A spin-1 Coulomb problem with Rashba coupling, in a Zeeman field

In effective atomic units, H = ½p² + ½(S_xp_y − S_yp_x) − 0.1S_z − 1/r, with spin-1 matrices S. Enclose E, the lowest level with J_z = L_z + S_z = 0, in the 2D continuum.

Bounds, including intermediate ones, are rounded outwards (lower ones down, upper ones up), and each ε up to which W ≥ 0 is proved is rounded down. Gaps and percentages come from the printed numbers.

Without the attraction, H₀ has the lowest band ½p² − √((½p_y)² + (½p_x)² + 0.1²). At its minimum the spin makes an angle with the field whose cosine is 0.4, and the energy is E₀ = −0.5²/2 − 0.1²/0.5 = −0.145.

Absorbing the coupling into a matrix gauge field costs at most (0.25 + 0.25)/2, so the diamagnetic inequality gives E ≥ −2 − 0.25 − 0.1 = −2.35. Giving 0.4p² to the attraction puts its lowest level in this sector, n = 1/2, at −2/0.8. Then the band of H₀ − 0.4p² starts at −0.5²/0.4 − 0.2·0.1²/0.5 = −0.629. Together, E ≥ −3.129. From above, the trial function e^(−λr) with n, m, spin = 1/2, 0, 0 has ⟨H⟩ = 0.5λ² − 2λ, and λ = 2 gives E ≤ −2.

To prove E ≥ ε, show that H − ε has no negative eigenvalue. For a share t of the kinetic energy, write H − ε = [t(p² + λ²)/2 − 1/r] + W. The bracket is diagonal in the Sturmians, which are Coulomb functions with the common exponent λ and ⟨1/r⟩ = 1. Its entries are tλn − 1, with n = radial nodes + |m| + ½, so only the first few are negative. If W ≥ 0, then W ≥ WP(PWP)⁻¹PW for any projector P (Aronszajn), and with P on a few Sturmians that leaves a finite matrix. For one function φ, with w = ⟨s, Wφ⟩ on each Sturmian s, the determinant changes sign, so that one negative eigenvalue is lifted, if ⟨φ, Wφ⟩ + Σw²/(tλn − 1) < 0. Sturmians left out of a table have w = 0.

Take t = 0.737, λ = 2.2 and ε = −2.27. Then the band of H₀ − 0.3685p² starts at −0.5²/0.526 − 0.263·0.1²/0.5 ≥ −0.48055. That is at least ε + tλ²/2 = −0.48646, so W ≥ 0. For the single Sturmian φ with n, m, spin = 1/2, 0, 0, which S_z annihilates,
  Wφ = [0.2893/r − 0.15 + ½(S_xp_y − S_yp_x)]φ.
The table has each operator's element between s and φ at λ = 1. By scaling, w is their sum with the weights −0.15/2.2 ≈ −0.068182 and 0.5, plus 0.2893 for s = φ.
s (n, m, spin) | overlap | S_xp_y − S_yp_x | w | tλn − 1 | w²/(tλn − 1)
1/2, 0, 0 | 1/2 | 0 | 0.25521 | −0.1893 | −0.34407
3/2, 0, 0 | −1/2 | 0 | 0.034091 | 1.4321 | 8.12e-4
3/2, 1, −1 | 0 | 1/2 | 0.25000 | 1.4321 | 0.043642
3/2, −1, +1 | 0 | −1/2 | −0.25000 | 1.4321 | 0.043642
The last column and ⟨φ, Wφ⟩ = 0.25521 add up to −7.6e-4 < 0. That lifts the bracket's only negative entry, so E ≥ −2.27.

A mixture φ = Σ c·s does better, at t = 0.8, λ = 2 and ε = −2.25. Then the band of H₀ − 0.4p² starts at −0.5²/0.4 − 0.2·0.1²/0.5 = −0.629. That covers ε + tλ²/2 = −0.65. With ⟨X⟩ for ⟨s, Xφ⟩ at λ = 2,
  w = ⟨s, Wφ⟩ = 0.4·n·c + 0.25⟨1⟩ + 0.5⟨S_xp_y − S_yp_x⟩ − 0.1⟨S_z⟩.
s (n, m, spin) | c | ⟨1⟩ | ⟨S_xp_y − S_yp_x⟩ | ⟨S_z⟩ | w | tλn − 1 | w²/(tλn − 1)
1/2, 0, 0 | 8 | 2.000 | −1.000 | 0 | 1.600 | −0.2 | −12.80
3/2, 0, 0 | 0 | −2.000 | 0 | 0 | −0.5000 | 1.4 | 0.1786
3/2, 1, −1 | −1 | −0.7500 | 4.000 | 0.7500 | 1.138 | 1.4 | 0.9250
3/2, −1, +1 | 1 | 0.7500 | −4.000 | 0.7500 | −1.288 | 1.4 | 1.185
5/2, 0, 0 | 0 | 0 | 1.000 | 0 | 0.5000 | 3 | 0.083
5/2, 1, −1 | 0 | 0.4330 | 0 | −0.4330 | 0.1516 | 3 | 0.0077
5/2, −1, +1 | 0 | −0.4330 | 0 | −0.4330 | −0.06495 | 3 | 0.0014
Here Σ cw = 10.37 and the last column sums to −10.42. Their total is negative, so E ≥ −2.25.

Now P takes all Sturmians with n ≤ N. The upper bound is Rayleigh–Ritz's in the same shells, with its own λ, and both are checked in interval arithmetic.
N | functions | λ | t | lower | upper | gap/binding | seconds, given λ
1/2 | 1 | 2.1 | 0.774 | −2.267 | −2.00 | 0.13 | 0.01
3/2 | 4 | 2.1 | 0.768 | −2.24079 | −2.2369 | 0.0019 | 0.01
5/2 | 7 | 2.1 | 0.768 | −2.240203 | −2.240105 | 4.7e-5 | 0.01
9/2 | 13 | 2.1 | 0.76 | −2.240191946 | −2.240191914 | 1.5e-8 | 0.009
The binding energy obeys 2.095191914 ≤ E₀ − E ≤ 2.095191946, and relative gaps use its lower end. The earlier lower bounds fall short of the best upper one by 5.2% (diamagnetic inequality), 42% (shared kinetic energy), 1.4% (one-function projection) and 0.47% (mixture).

Perturbation theory from −2 adds −0.25 (|m| = 1) at second order. Its total, −2.25000, is below the best lower bound by 0.47% of the binding energy.

At N = 5/2 and λ = 2.1, a small t leaves more Sturmians with tλn < 1, and a large t makes W ≥ 0 fail sooner:
t | 1/(tλ) | W ≥ 0 is proved up to ε = | lower
0.08 | 5.95 | −0.331 | none found
0.2 | 2.38 | −0.614 | −2.2413
0.4 | 1.19 | −1.103 | −2.24038
0.768 | 0.620 | −2.237 | −2.240203
0.88 | 0.541 | −2.985 | −2.985

The best Ritz function's moments (uncertified), with the first trial's in brackets, are ⟨1/r⟩ ≈ 4.02 (4.00), ⟨r⟩ ≈ 0.497 (0.500), ⟨S_xp_y − S_yp_x⟩ ≈ −0.925 (0) and ⟨S_z⟩ ≈ 0.00572 (0). The weights of abs(m) = 0 and 1 are 0.9244 and 0.0756.

Other levels, bounded the same way:
sector | level | lower | upper | level − E ≥ | ≤
J_z = 1 | 1 | −2.2231 | −2.2230 | 0.0170 | 0.0172
J_z = 2 | 1 | −0.4957 | −0.4956 | 1.7444 | 1.7446
J_z = −1 | 1 | −2.0329 | −2.0328 | 0.2072 | 0.2074

Varying the Zeeman field:
Zeeman field | E₀ | binding at least | at most
0 | −0.125 | 2.1149 | 2.1150
0.05 | −0.13 | 2.1099 | 2.1100
0.1 | −0.145 | 2.0951 | 2.0952
0.2 | −0.205 | 2.0360 | 2.0361
0.4 | −0.4 | 1.8445 | 1.8446